Where Temple's bound loses for ¹A₁′ and ³E′ in two electrons on four charges 1/3 (centred triangle, R = 5 bohr)

Two electrons move in the continuum around fixed point charges: X(2), X(3) and X(4) form an equilateral triangle, at a distance R from X(1) at its centre, where R = 5. In atomic units Ĥ = h₁ + h₂ + 1/r₁₂, with h = −∇²/2 − (1/3)/r_X(1) − (1/3)/r_X(2) − (1/3)/r_X(3) − (1/3)/r_X(4). Energies omit the Coulomb energy among the centres, 3·(1/9)/5 + 3·(1/9)/8.66 ≈ 0.105. The point group is D3h, with X(1) at (0, 0, 0), X(2) at (5.00, 0, 0), X(3) at (−2.50, 4.33, 0) and X(4) at (−2.50, −4.33, 0). In each of the sectors ¹A₁′ (totally symmetric) and ³E′ (transforming like x), the levels are E₀ ≤ E₁ ≤ …, with each multiplet counted once. How is a trial function's residual spread over kinetic energy, and what does weighting it gain?

Bounds are rounded outwards (lower ones and ρ down, upper ones up), and gaps and percentages come from the printed numbers. Gaps, w and w·m are rounded up, and shares of ‖r‖² down.

Certified lower bounds on the levels of h include −0.2511 (1a₁′), −0.1776 (1e′), −0.1264 (2a₁′), −0.1019 (2e′) and −0.0805 (3e′). Their sums bound the levels of Ĥ, as the repulsion is positive. Bazley's projection, 1/r₁₂ ≥ (Q r₁₂ Q)⁻¹ with Q spanned by the pairs of 38 orbitals, restores part of it:

sector | some low configurations without repulsion | Bazley's E₀ ≥ | Bazley's E₁ ≥
¹A₁′ | (1a₁′)² −0.5022, 1a₁′ 2a₁′ −0.3775, (1e′)² −0.3552 | −0.3223 | −0.2914
³E′ | 1a₁′ 1e′ −0.4287, 1a₁′ 2e′ −0.3530, 1a₁′ 3e′ −0.3316 | −0.2981 | −0.2914

For a normalized ψ of K symmetrized correlated Gaussians, λ = ⟨Ĥ⟩ is an upper bound and r = (Ĥ − λ)ψ is the residual. If λ < ρ ≤ E₁, then (Ĥ − E₀)(Ĥ − ρ) ≥ 0, which gives Temple's E₀ ≥ λ − ‖r‖²/(ρ − λ). Even with half its kinetic energy, h is certified to stay above −0.32. So with T the electrons' kinetic energy and any s > 0, Ĥ + c ≥ (T + s)/2 for c = 0.64 + s/2. Dividing the product by Ĥ + c discounts the residual's short wavelengths, and gives the weighted bound E₀ ≥ λ − μ(ρ + c)/(ρ − λ) for a certified μ ≥ 2⟨r|(T + s)⁻¹|r⟩. Both norms are rounded up far enough to cover the rounding of λ.

Both norms come from m(t) = ⟨r|exp(−tT)|r⟩, in which kinetic energies above about 1/t are damped: ‖r‖² = m(0), and μ must be at least 2∫exp(−st)m(t)dt over t > 0. That integrand is convex, so trapezoids overestimate it, and any μ ≥ Σ w·m will do. The weight w is exp(−st) times the lengths of the intervals beside t, with 2/s for the unbounded one. Each sector's first table has m for several bases, and that sum for the largest, all rounded up. Its second compares some smaller bases' gaps with their error, estimated by the height δ of their λ above the best one.

¹A₁′ has ρ = −0.292, s = 0.1 and c = 0.69:

t | m, K = 16 | m, K = 64 | m, K = 256 | w | w·m
0 | 0.00311 | 0.000456 | 8.18×10⁻⁵ | 0.000100 | 8.18×10⁻⁹
0.0001 | not computed | not computed | 3.66×10⁻⁶ | 0.000500 | 1.83×10⁻⁹
0.0005 | not computed | 8.15×10⁻⁵ | 1.11×10⁻⁶ | 0.00190 | 2.11×10⁻⁹
0.002 | not computed | 3.49×10⁻⁵ | 4.61×10⁻⁷ | 0.00950 | 4.38×10⁻⁹
0.01 | 0.000961 | 1.18×10⁻⁵ | 1.74×10⁻⁷ | 0.0480 | 8.36×10⁻⁹
0.05 | 0.000258 | 3.48×10⁻⁶ | 5.72×10⁻⁸ | 0.190 | 1.09×10⁻⁸
0.2 | 8.68×10⁻⁵ | 1.19×10⁻⁶ | 1.92×10⁻⁸ | 0.932 | 1.79×10⁻⁸
1 | 2.21×10⁻⁵ | 2.63×10⁻⁷ | 3.43×10⁻⁹ | 4.35 | 1.50×10⁻⁸
5 | 2.46×10⁻⁶ | 2.75×10⁻⁸ | 2.82×10⁻¹⁰ | 11.6 | 3.28×10⁻⁹
20 | 1.79×10⁻⁷ | 2.14×10⁻⁹ | 1.63×10⁻¹¹ | 4.74 | 7.73×10⁻¹¹

The sum is at most 7.21×10⁻⁸. With μ = 7.21×10⁻⁸ and λ = −0.321363090 the gap is 7.21×10⁻⁸·0.398/0.029363090 ≤ 0.000000978, against Temple's 8.18×10⁻⁵/0.029363090 ≤ 0.00279. So E₀ ∈ [−0.321364068, −0.321363090].

K | λ | δ | ‖r‖² | μ | Temple gap/δ | weighted gap/δ
1 | −0.305 | 0.0164 | 0.0152 | 0.0342 | 71 | 64
2 | −0.311 | 0.0104 | 0.0134 | 0.0228 | 68 | 46
4 | −0.3186 | 0.00276 | 0.00928 | 0.00624 | 126 | 34
16 | −0.32123 | 0.000133 | 0.00311 | 0.000334 | 800 | 34
32 | −0.321346 | 1.71×10⁻⁵ | 0.00120 | 4.55×10⁻⁵ | 2391 | 36

³E′ has ρ = −0.292, s = 0.1 and c = 0.69:

t | m, K = 8 | m, K = 32 | m, K = 128 | w | w·m
0 | 0.00544 | 0.00159 | 0.000337 | 0.000500 | 1.69×10⁻⁷
0.0005 | not computed | not computed | 4.22×10⁻⁵ | 0.00200 | 8.44×10⁻⁸
0.002 | not computed | not computed | 1.54×10⁻⁵ | 0.00950 | 1.47×10⁻⁷
0.01 | not computed | 0.000236 | 4.63×10⁻⁶ | 0.0480 | 2.23×10⁻⁷
0.05 | 0.00155 | 8.60×10⁻⁵ | 1.58×10⁻⁶ | 0.190 | 3.01×10⁻⁷
0.2 | 0.000609 | 3.25×10⁻⁵ | 5.75×10⁻⁷ | 0.932 | 5.36×10⁻⁷
1 | 0.000191 | 7.45×10⁻⁶ | 1.20×10⁻⁷ | 4.35 | 5.22×10⁻⁷
5 | 2.43×10⁻⁵ | 8.18×10⁻⁷ | 1.04×10⁻⁸ | 11.6 | 1.21×10⁻⁷
20 | 1.52×10⁻⁶ | 8.78×10⁻⁸ | 7.62×10⁻¹⁰ | 4.74 | 3.62×10⁻⁹

The sum is at most 2.11×10⁻⁶. With μ = 2.11×10⁻⁶ and λ = −0.297516 the gap is 2.11×10⁻⁶·0.398/0.005516 ≤ 0.000153, against Temple's 0.000337/0.005516 ≤ 0.0611. So E₀ ∈ [−0.297669, −0.297516].

K | λ | δ | ‖r‖² | μ | Temple gap/δ | weighted gap/δ
4 | −0.2943 | 0.00322 | 0.00844 | 0.00659 | 1140 | 354
8 | −0.2964 | 0.00112 | 0.00544 | 0.00226 | 1104 | 183

At most 2.72 m(t) of ‖r‖² can lie at kinetic energies T < 1/t, so the rest lies higher. That share is shown for the largest basis, using a lower bound on its ‖r‖². The table also gives the factors by which the error and the two norms fall as K grows, and the enclosure's width relative to the ionization energy (the ion's ground energy, from a separate trial function, less this level's upper bound: −0.251 + 0.321 = 0.070 for ¹A₁′, −0.251 + 0.297 = 0.046 for ³E′).

sector | share of ‖r‖² | K | δ falls by | μ by | ‖r‖² by | width | seconds for the largest basis
¹A₁′ | 1 − 2.72·3.66×10⁻⁶/8.08×10⁻⁵ ≥ 87% at T > 10000 | 4 → 32 | 161 | 137 | 7.7 | 0.0014% | 140
³E′ | 1 − 2.72·1.54×10⁻⁵/0.000336 ≥ 87% at T > 500 | 4 → 8 | 2.9 | 2.9 | 1.6 | 0.33% | 36